Three-index conditions on a few orbitals: HNCHF, (6e, 5o)

The model geometry is planar Cs, with these bond lengths in Å: C–N 1.25; C–F 1.34; N–H1 1.02; C–H2 1.09. Angles: F–C–N 125°, H2–C–N 124°, H1–N–C 112°. Dihedral: F–C–N–H1 0°. H is the Coulomb Hamiltonian of 6 electrons in the 5 natural orbitals of a ¹A′ CASSCF/def2-SVP solution, with 9 inner orbitals (9 a′) kept full. This finite model is defined by its integrals in double precision, and its lower bounds say nothing about the continuum.

Orbitals (Cs labels; main atomic weights):
1 (a″): F 2pπ
2 (a′): σ(C–H2); H2 1s 43%, C 2p 35%
3 (a″): π(C–N); N 2p 58%, C 2p 41%
4 (a″): π*(C–N); C 2p 54%, N 2p 43%
5 (a′): σ*(C–H2); H2 1s 53%, C 2s 20%

The determinant Φ with occupations |22200⟩ lies at −192.7450 hartree. E is H's lowest singlet eigenvalue, in millihartree (mEh) from there, and −E will be called the correlation energy. On which orbitals must T1 and T2′ be imposed to mend the DQG lower bound?

Energy bounds are rounded outwards (lower ones down, upper ones up). The gaps and percentages that follow come from the printed numbers.

⟨H⟩ is linear in the one- and two-electron density matrices (the moments), so its minimum under conditions that every state obeys is a lower bound, here certified in interval arithmetic. The minimizing moments are called the optimum. With annihilators a, occupations n = a†a and their total N, ⟨B†B⟩ ≥ 0 for any linear combination B of monomials aa (D), a†a† (Q) or a†a (G). For aaa (T1) or a†aa (T2), the three-electron terms cancel in ⟨B†B + BB†⟩ ≥ 0. T2′ is ⟨B†B + CC†⟩ ≥ 0, where C is of type a†aa and B adds single annihilators to it. The moments are spin-invariant, and obey the sum rules ⟨X(N − 6)⟩ = ⟨XS_z⟩ = 0 for X = 1 or a†a.

Full CI (28 ¹A′ functions) gives a state Ψ with the leading weights |22200⟩ 0.951, |22020⟩ 0.038, |20202⟩ 0.0080, |21111⟩ 0.0019, |20022⟩ 0.00036, |20220⟩ 0.00025 and occupations 2.000, 1.981, 1.922, 0.079, 0.019. Ψ proves E ≤ −51.2001 and is numerically exact, so a lower bound's gap to that is its own slack. DQG gives E ≥ −53.154 in 0.1 s, a gap of 1.9539 mEh, or 3.8% of the correlation energy.

Restricted to k orbitals, T1 and T2′ are matrices with one row for each operator, or k(2k² − k + 1) spin-adapted rows. The DQG optimum, with (uncertified) occupations 2.000, 1.979, 1.919, 0.081, 0.021, violates them by over 10⁻⁵ on 3 of the 10 pairs, 10 of the 10 triples and 5 of the 5 quadruples of orbitals. An eigenvalue is the least value of a condition's mean square over B with coefficients of norm 1. Each line below adds the conditions on one of the most violated sets to DQG, or on all sets of a size at once, as separate matrices.
orbitals | rows | lowest eigenvalue | E ≥ | DQG gap closed
{2,4} | 14 | −0.00031 | −53.125 | 1.5%
{3,5} | 14 | −0.00008 | −53.154 | 0%
{2,3,4} | 48 | −0.0016 | −52.691 | 24%
{3,4,5} | 48 | −0.0015 | −52.831 | 17%
{2,4,5} | 48 | −0.0015 | −52.543 | 31%
{2,3,4,5} | 116 | −0.0057 | −51.3273 | 93%
{1,2,3,4} | 116 | −0.0016 | −52.528 | 32%
{1,3,4,5} | 116 | −0.0016 | −52.779 | 19%
{1,2,4,5} | 116 | −0.0016 | −52.521 | 32%
all pairs | 140 | – | −53.123 | 1.6%
all triples | 480 | – | −52.471 | 35%
all quadruples | 580 | – | −51.2848 | 96%

Now grow the best of those quadruples, 2 [σ(C–H2)], 3 [π(C–N)], 4 [π*(C–N)] and 5 [σ*(C–H2)], by adding each time the orbital that exposes the lowest eigenvalue. The DQG optimum violates T1 on the set. Take B₁ = a₅↓a₅↑a₃↑ and B₂ = a₅↑a₄↓a₂↑ (braces are anticommutators).
rounded mean of | Ψ | DQG
{B₁†, B₁} = n₃↑n₅↑n₅↓ + (1−n₃↑)(1−n₅↑)(1−n₅↓) = 1 − n₃↑ − n₅↑ − n₅↓ + n₃↑n₅↑ + n₃↑n₅↓ + n₅↑n₅↓ | 0.0459 | 0.0445
{B₂†, B₂} = n₂↑n₄↓n₅↑ + (1−n₂↑)(1−n₄↓)(1−n₅↑) | 0.0007 | 0.0000
{B₁†, B₂} = −[n₅↑ + (1−n₅↑)]a†₃↑a†₅↓a₄↓a₂↑ = −a†₃↑a†₅↓a₄↓a₂↑ | −0.0054 | −0.0079
In the last column B₂ has a mean square of about zero, which by Cauchy–Schwarz leaves no room for such a cross term. For B = B₁ + 4B₂, ⟨B†B + BB†⟩ = 0.0445 + 16×0.0000 − 8×0.0079 = −0.0187, against 0.0139 in Ψ.
The DQG optimum violates T2′ on the set. Take B₁ = a†₄↓a₅↑a₃↓ and B₂ = a†₄↓a₄↑a₂↓.
rounded mean of | Ψ | DQG
{B₁†, B₁} = n₃↓(1−n₄↓)n₅↑ + (1−n₃↓)n₄↓(1−n₅↑) = n₄↓ − n₃↓n₄↓ + n₃↓n₅↑ − n₄↓n₅↑ | 0.0460 | 0.0446
{B₂†, B₂} = n₂↓n₄↑(1−n₄↓) + (1−n₂↓)(1−n₄↑)n₄↓ | 0.0008 | 0.0000
{B₁†, B₂} = [(1−n₄↓) + n₄↓]a†₃↓a†₅↑a₄↑a₂↓ = a†₃↓a†₅↑a₄↑a₂↓ | 0.0054 | 0.0079
In the last column B₂ has a mean square of about zero, which by Cauchy–Schwarz leaves no room for such a cross term. For B = B₁ − 4B₂, ⟨B†B + BB†⟩ = 0.0446 + 16×0.0000 − 8×0.0079 = −0.0186, against 0.0156 in Ψ. With 116 rows on {2,3,4,5} (0.2 s), E ≥ −51.3273: 93% of the DQG gap is closed.

Orbital 1 [F 2pπ] comes last. The previous optimum violates T1 on the enlarged set. Take B₁ = a₅↓a₅↑a₂↑, B₂ = a₅↑a₄↑a₁↓ and B₃ = a₅↑a₄↑a₃↓.
rounded mean of | Ψ | optimum
{B₁†, B₁} = n₂↑n₅↑n₅↓ + (1−n₂↑)(1−n₅↑)(1−n₅↓) = 1 − n₂↑ − n₅↑ − n₅↓ + n₂↑n₅↑ + n₂↑n₅↓ + n₅↑n₅↓ | 0.000264 | 0.000272
{B₂†, B₂} = n₁↓n₄↑n₅↑ + (1−n₁↓)(1−n₄↑)(1−n₅↑) | 0.000410 | 0.000180
{B₃†, B₃} = n₃↓n₄↑n₅↑ + (1−n₃↓)(1−n₄↑)(1−n₅↑) | 0.000052 | 0.000108
{B₁†, B₂} = −[n₅↑ + (1−n₅↑)]a†₂↑a†₅↓a₄↑a₁↓ = −a†₂↑a†₅↓a₄↑a₁↓ | −0.000055 | −0.000079
{B₁†, B₃} = −[n₅↑ + (1−n₅↑)]a†₂↑a†₅↓a₄↑a₃↓ = −a†₂↑a†₅↓a₄↑a₃↓ | 0.000088 | 0.000090
{B₂†, B₃} = [n₄↑n₅↑ − (1−n₄↑)(1−n₅↑)]a†₁↓a₃↓ = −(1 − n₄↑ − n₅↑)a†₁↓a₃↓ | −0.000013 | 0.000093
For B = 2B₁ + 3B₂ − 4B₃, the last column gives ⟨B†B + BB†⟩ = 4×0.000272 + 9×0.000180 + 16×0.000108 − 12×0.000079 − 16×0.000090 − 24×0.000093 = −0.000184, against 0.003822 in Ψ.
The previous optimum violates T2′ on the enlarged set. Take B₁ = a†₅↓a₅↑a₂↑, B₂ = a†₁↓a₃↑a₂↑ and B₃ = a†₃↓a₃↑a₂↑.
rounded mean of | Ψ | optimum
{B₁†, B₁} = n₂↑n₅↑(1−n₅↓) + (1−n₂↑)(1−n₅↑)n₅↓ = n₅↓ + n₂↑n₅↑ − n₂↑n₅↓ − n₅↑n₅↓ | 0.000745 | 0.000731
{B₂†, B₂} = (1−n₁↓)n₂↑n₃↑ + n₁↓(1−n₂↑)(1−n₃↑) | 0.000511 | 0.000261
{B₃†, B₃} = n₂↑n₃↑(1−n₃↓) + (1−n₂↑)(1−n₃↑)n₃↓ | 0.000046 | 0.000061
{B₁†, B₂} = [n₂↑ + (1−n₂↑)]a†₁↓a†₅↑a₅↓a₃↑ = a†₁↓a†₅↑a₅↓a₃↑ | −0.000067 | −0.000085
{B₁†, B₃} = [n₂↑ + (1−n₂↑)]a†₃↓a†₅↑a₅↓a₃↑ = a†₃↓a†₅↑a₅↓a₃↑ | 0.000170 | 0.000172
{B₂†, B₃} = −[n₂↑n₃↑ − (1−n₂↑)(1−n₃↑)]a†₃↓a₁↓ = (1 − n₂↑ − n₃↑)a†₃↓a₁↓ | −0.000003 | 0.000109
For B = B₁ + B₂ − 3B₃, the last column gives ⟨B†B + BB†⟩ = 0.000731 + 0.000261 + 9×0.000061 − 2×0.000085 − 6×0.000172 − 6×0.000109 = −0.000315, against 0.000534 in Ψ. With 230 rows on {1,2,3,4,5} (0.4 s), E ≥ −51.2042: 99.8% of the DQG gap is closed, and 0.0041 mEh (0.0080% of the correlation energy) is left.

Leaving one orbital out loses part of the full gain, from DQG to T1 and T2′ on all orbitals:
orbital | occupation in Ψ | E ≥ | share of the full gain lost
1 [F 2pπ] | 2.000 | −51.3273 | 6.3%
2 [σ(C–H2)] | 1.981 | −52.779 | 81%
3 [π(C–N)] | 1.922 | −52.521 | 68%
4 [π*(C–N)] | 0.079 | −52.589 | 71%
5 [σ*(C–H2)] | 0.019 | −52.528 | 68%

So 4 of the 5 orbitals, with 50% of the rows, bring 94% of what all 5 gain.